Anticommuting sets for a compass model on an infinite chain of corner-sharing squares

Each site has a spin ½ with Pauli matrices X, Y, Z, and a string is a product of these. H is the sum of h over all shifts of the site numbers by multiples of 3. Enclose the ground-state energy per cell, e₀, for
  (a) h = Y₁Y₂ + X₁X₃ + X₂X₄ + Z₃Z₄
  (b) h = −Y₁Y₂ − 4X₁X₃ − 4Z₂Z₄ − 3X₃X₄
  (c) h = −X₁X₂ − X₁X₃ − Y₂Y₄ − 4Z₃Z₄

Bounds are rounded outwards (lower ones down, upper ones up). Percentages come from the rounded numbers as printed.

(a) Giving each term its own lowest eigenvalue, e₀ ≥ −4. After averaging the state over shifts, a string and its shifts have the same mean. These terms anticommute:
  Y₁Y₂ with X₁X₃, X₂X₄
  X₁X₃ with Z₃Z₄
  X₂X₄ with Z₃Z₄, Y₄Y₅
  Z₃Z₄ with Y₄Y₅, X₄X₆
A sum Σ aP of mutually anticommuting strings squares to Σ a², so it is at least −√(Σ a²). Splitting the terms into such groups,
  X₂X₄ + Z₃Z₄ + Y₄Y₅ ≥ −√(1 + 1 + 1) = −√3
  X₁X₃ ≥ −1
and e₀ ≥ −1 − √3 ≥ −2.7321.

Putting a = ⟨P⟩ gives Σ⟨P⟩² ≤ 1 on any such set. These inequalities can be added with weights, even where the sets overlap. The weighted sets
  1 × {X₂X₄, Z₃Z₄, Y₄Y₅}
  1 × {Z₃Z₄, Y₄Y₅, X₄X₆}
add up to 2⟨Y₁Y₂⟩² + ⟨X₁X₃⟩² + ⟨X₂X₄⟩² + 2⟨Z₃Z₄⟩² ≤ 2. By Cauchy–Schwarz, with each squared coupling divided by its coefficient in that sum,
  ⟨h⟩² ≤ 2·(1/2 + 1 + 1 + 1/2) = 6,
so e₀ ≥ −√6 ≥ −2.4495.

For an upper bound, start from the uniform mixture with X₁X₃ = X₂X₄ = −1, repeated every three sites. With c = cos θ and s = sin θ, U = exp(iθG/2) has U†PU = cP + i·sPG if P anticommutes with G. Apply U, with all its repeats, in turn for
  G = X₂Z₃Y₄, c₁ = 24/25, s₁ = 7/25
  G = Z₁Y₂X₃, c₂ = 24/25, s₂ = −7/25
Only products of the fixed strings have nonzero means in the starting state, so ⟨Y₁Y₂⟩ = c₁²s₂ = −4032/15625, ⟨X₁X₃⟩ = −c₁²c₂ = −13824/15625, ⟨X₂X₄⟩ = −c₁c₂² = −13824/15625, ⟨Z₃Z₄⟩ = −s₁c₂ = −168/625. This gives ⟨h⟩ = −4032/15625 − 13824/15625 − 13824/15625 − 168/625 = −7176/3125 ≤ −2.2963.

Hence −2.4495 ≤ e₀ ≤ −2.2963, a gap of 6.7% of the trial energy's depth below the spectrum's mean (at 0). A ring of 12 sites gives −2.339 (uncertified).

(b) Term by term, e₀ ≥ −12. These terms anticommute:
  Y₁Y₂ with X₁X₃, Z₂Z₄
  Z₂Z₄ with X₃X₄, Y₄Y₅, X₄X₆
  X₃X₄ with Y₄Y₅
Grouping the terms,
  −4Z₂Z₄ − Y₄Y₅ − 4X₄X₆ ≥ −√(16 + 1 + 16) = −√33
  −3X₃X₄ ≥ −3
and e₀ ≥ −3 − √33 ≥ −8.7446.

The weighted sets
  3 × {Z₂Z₄, X₃X₄, Y₄Y₅}
  4 × {Z₂Z₄, Y₄Y₅, X₄X₆}
add up to 7⟨Y₁Y₂⟩² + 4⟨X₁X₃⟩² + 7⟨Z₂Z₄⟩² + 3⟨X₃X₄⟩² ≤ 7. By Cauchy–Schwarz,
  ⟨h⟩² ≤ 7·(1/7 + 16/4 + 16/7 + 9/3) = 66,
so e₀ ≥ −√66 ≥ −8.1241.

For an upper bound, take these blocks side by side (unnormalized, with Z = 1 on ↑), repeated every three sites:
  3|↑⟩ + 5|↓⟩ on site 1, with ⟨X₁⟩ = 15/17, ⟨Y₁⟩ = 0, ⟨Z₁⟩ = −8/17
  |↓⟩ on site 2, with ⟨Y₂⟩ = 0, ⟨Z₂⟩ = −1
  |↑⟩ + |↓⟩ on site 3, with ⟨X₃⟩ = 1
A term's mean is the product of its parts' means in the blocks. This gives ⟨h⟩ = −4·(15/17) − 4·(−1)·(−8/17) − 3·(15/17) = −137/17 ≤ −8.0588.

Hence −8.1241 ≤ e₀ ≤ −8.0588, a gap of 0.81% of the trial energy's depth below the spectrum's mean (at 0). A ring of 12 sites gives −8.117.

(c) Term by term, e₀ ≥ −7. These terms anticommute:
  X₁X₂ with Y₂Y₄
  X₁X₃ with Z₃Z₄
  Y₂Y₄ with Z₃Z₄, X₄X₅, X₄X₆
  Z₃Z₄ with X₄X₅, X₄X₆
Grouping the terms,
  −4Z₃Z₄ − Y₂Y₄ − X₄X₆ ≥ −√(16 + 1 + 1) = −3√2
  −X₁X₂ ≥ −1
and e₀ ≥ −1 − 3√2 ≥ −5.2427.

The weighted sets
  1 × {Y₂Y₄, Z₃Z₄, X₄X₅}
  1 × {Y₂Y₄, Z₃Z₄, X₄X₆}
add up to ⟨X₁X₂⟩² + ⟨X₁X₃⟩² + 2⟨Y₂Y₄⟩² + 2⟨Z₃Z₄⟩² ≤ 2. By Cauchy–Schwarz,
  ⟨h⟩² ≤ 2·(1 + 1 + 1/2 + 16/2) = 21,
so e₀ ≥ −√21 ≥ −4.5826.

For an upper bound, take these blocks side by side, repeated every three sites:
  |↑⟩ + |↓⟩ on site 2, with ⟨X₂⟩ = 1, ⟨Y₂⟩ = 0
  5|↑↑⟩ + |↑↓⟩ + |↓↑⟩ + 5|↓↓⟩ on sites 3 and 4, with ⟨X₃⟩ = ⟨X₄⟩ = 5/13, ⟨Y₄⟩ = 0, ⟨Z₃Z₄⟩ = 12/13
This gives ⟨h⟩ = −5/13 − (5/13)·(5/13) − 4·(12/13) = −714/169 ≤ −4.2248.

Hence −4.5826 ≤ e₀ ≤ −4.2248, a gap of 8.5% of the trial energy's depth below the spectrum's mean (at 0). A ring of 12 sites gives −4.381.